Stark shift of SI₂ at 80 kV/cm

Treat SI₂ as a rigid rotor with principal axes a, b and c, ignoring nuclear spin. Its calculated dipole (B3LYP/def2-TZVPPD) is 0.47 D along the b axis. With no angular momentum about the field, a state is a function of the field's direction n = (x, y, z) in the frame (a, b, c). In GHz, with its rounded rotational constants, a coupling of 0.5034 per D·kV/cm and L = −i n×∇ on the unit sphere,

H = 8.68 L_x² + 0.53 L_y² + 0.5 L_z² − 18.9y.

Bound its lowest eigenvalue E, and how well 80 kV/cm orients the dipole. All claims are about this model, not about experiment.

Bounds, including derived ones and any figure marked "at least", are rounded outwards (lower ones down, upper ones up). Gaps and percentages come from the printed bounds.

The field term alone gives E ≥ −18.9. To use the kinetic energy, take Barta's bound E ≥ min Hψ/ψ with ψ = exp(k·n). The linear part of this local energy is (9.18k_y − 18.9)y, when k_x = k_z = 0, and the rest is −8.68(n×k)_x² − 0.53(n×k)_y² − 0.5(n×k)_z². Cancelling the linear part, with k ≈ (0, 2.06, 0), proves E ≥ −36.8, worse than before. The better choice k = (0, 0.9, 0) has

Hψ/ψ ≈ −10.638y − 0.405x² − 7.031z².

Add 7.04(x² + y² + z² − 1), which is zero, and complete the squares:

6.635x² + 7.04(y − 0.7555)² + 0.0092z² − 11.059.

Done in exact fractions, this gives E ≥ −11.06.

From above, k = (0, 1.4, 0) has |⟨n⟩| = coth 2|k| − 1/(2|k|) = 0.65028, with |k| = 1.4000, and energy (0.65028/1.4000)(4.59·1.4² − 18.9·1.4). Hence E ≤ −8.11.

For a convergent ladder, keep the spherical harmonics up to J, and within the rest replace the field term by its minimum, −18.9. That lowers H and leaves only shell J + 1 coupled; higher shells lie above 0.5(J + 2)(J + 3) − 18.9. At J = 0 the coupled levels solve E = −18.9²/[3(−9.72 − E)], the rest of shell 1 lies at −17.87 and −9.69, and the bound is the least of all these.

J | lower | Ritz (upper) | gap/|E| | time
0 | −18 | 0 | 204% | 4 ms
1 | −17.2 | −7.2 | 113% | 6 ms
2 | −14.4 | −8.5 | 67% | 5 ms
3 | −10.7 | −8.7 | 23% | 6 ms
4 | −8.843 | −8.827 | 0.18% | 7 ms
5 | −8.83352 | −8.83268 | 0.0095% | 8 ms
6 | −8.833049 | −8.833020 | 0.00033% | 10 ms
7 | −8.8330373 | −8.8330365 | 9.1×10⁻⁶% | 10 ms

So the exponentials miss E by 25% from below and 8.2% from above, and the ladder passes them at J = 3 and J = 2. Second-order perturbation theory, −(18.9²/9.18)/3 = −12.97, is too low by at least 4.1. Harmonic libration about the field, with quanta 4.347 and 18.11, gives half their sum less 18.9, or −7.672, too high by at least 1.1.

E is concave in the field, and its slope against the relative field is −18.9⟨cos⟩, for the angle between dipole and field. At 79.2 and 80.8 kV/cm it is at least −8.70193 and −8.96448, against at most −8.83303 midway. So (−8.70193 + 8.83303)/0.01 ≤ 18.9⟨cos⟩ ≤ (−8.83303 + 8.96448)/0.01, and for SI₂ ⟨cos⟩ lies in [0.6936, 0.6956]. The next eigenvalue of this H, 1.03 above E without a field, lies in [−5.215785, −5.215770] by the last row's matrices, which is 3.61725 to 3.61727 above it.

Gaps and ratios use the printed bounds unless stated. Intermediate decimals and uncertified values are each rounded from full precision, but the libration estimate uses the printed ones. The comparisons with E use the table's best bounds, which are tighter than the worked exponentials'.